The one-dimensional soft-Coulomb model of O⁵⁺

Three electrons on a continuous line repel by w(r) = 1/√(r² + 0.25), in atomic units. A nucleus of charge 8 attracts each with v(x) = −8/√(x² + 0.25). E is the lowest doublet, and E′ the lowest quartet.

Bounds, including those on v, orbital energies and Onsager's cost, are rounded outwards (lower ones down, upper ones up). Gaps and the percentage recovered come from the printed numbers.

Cutting the line at ±5 with Neumann conditions can only lower E, and v ≥ −1.593 outside. With one, two or three electrons out there, their repulsion dropped and the rest bounded as below, the energy is at least −24.054 − 1.593 = −25.647, −12.837 − 2 × 1.593 = −16.023 or −3 × 1.593 = −4.779. So a lower bound for |x| < 5 holds on the whole line, up to −25.647.

At the nucleus, v(0) = −16. Inside the cuts, orbitals 1 to 8 have energies of at least −12.837, −8.001, −5.338, −3.760, −2.777, −2.150, −1.767, −1.410. Dropping w gives E ≥ −2 × 12.837 − 8.001 = −33.675.

Onsager: w is positive definite, so the three electrons with countercharge 2.3 at 0 have energy ≥ 0, self-terms included. In place of their repulsion, v becomes −5.7/√(x² + 0.25), at a cost of ½(3 + 2.3²)w(0) ≤ 8.290. The new levels inside the cuts give E ≥ −2 × 8.826 − 5.070 − 8.290 = −31.012, recovering 66% of w's effect (about 4.02).

A preliminary trial state gives E ≤ −29.65. Bazley's inequality w ≥ P[P(w + c)⁻¹P]⁻¹P − c holds for any projection P and shift c > 0. If P keeps the orbital products with energy under the cutoff −29.65 + 3c, all others stay at or above −29.65, and a finite matrix gives the bound. Projected singly, the pairs in the orbitals (1,1,2), even or odd under exchange, would trade means for harmonic means:
pair | number | ⟨w⟩ | 1/⟨1/(w + 0.3)⟩ − 0.3
(1,1) even | 1 | 1.631 | 1.560
(1,2) odd | 1.5 | 1.320 − 0.179 ≈ 1.141 | 1.066
(1,2) even | 0.5 | 1.320 + 0.179 ≈ 1.499 | 1.392
First order is about −33.675 + 1.631 + 1.5 × 1.141 + 0.5 × 1.499 ≈ −29.583. The cutoff −28.75 keeps four doublets and gives −29.800. The best trial state's main configurations in the first eight orbitals have these uncertified weights.
orbitals | energy | in that matrix's lowest state | in the best trial state (hard-wall orbitals)
(1,1,2) | −2 × 12.837 − 8.001 = −33.675 | 0.9930 | 0.9855
(1,1,4) | −2 × 12.837 − 3.760 = −29.434 | 0.0070 | 0.0093
(1,2,3) | −12.837 − 8.001 − 5.338 = −26.176 | left out | 0.0035
(1,1,6) | −2 × 12.837 − 2.150 = −27.824 | left out | 0.0007
(1,1,8) | −2 × 12.837 − 1.410 = −27.084 | left out | 0.0003
(1,2,5) | −12.837 − 8.001 − 2.777 = −23.615 | left out | 0.0002
all others | – | under 0.0005 | 0.0005

Rayleigh–Ritz with walls at ±5 gives upper bounds, and gaps are relative to w's effect, 4.02.
c | cutoff | Neumann states | lower | upper | gap | time
0.3 | −28.75 | 4 | −29.80 | −29.61 | 4.7% | 50 ms
1.5 | −25.15 | 12 | −29.698 | −29.647 | 1.3% | 60 ms
3 | −20.65 | 36 | −29.668 | −29.652 | 0.40% | 70 ms
5 | −14.65 | 135 | −29.6590 | −29.6547 | 0.11% | 0.099 s
7 | −8.65 | 354 | −29.6569 | −29.6553 | 0.040% | 0.18 s
10 | 0.35 | 1055 | −29.65599 | −29.65555 | 0.011% | 0.95 s
At the fixed cutoff −8.65, c = 0.35 gives −29.6642, c = 3.5 gives −29.6581, c = 7 gives −29.6569 and c = 7.7 gives only the omitted states' −8.65 − 3 × 7.7 = −31.75. Altogether −29.65599 ≤ E ≤ −29.65555.

The same method encloses the other state.
state | bound without w (inside the cuts) | main orbitals and weight | lower | upper | minus E
lowest quartet | −26.176 | (1,2,3), 97% | −23.36486 | −23.36454 | [6.29069, 6.29145]

Heavier nuclei give:
nuclear charge | E | E′ − E
9 | [−34.4447, −34.4429] | [7.08899, 7.09118]
10 | [−39.29822, −39.29765] | [7.85833, 7.85936]
12 | [−49.16951, −49.16882] | [9.31863, 9.31992]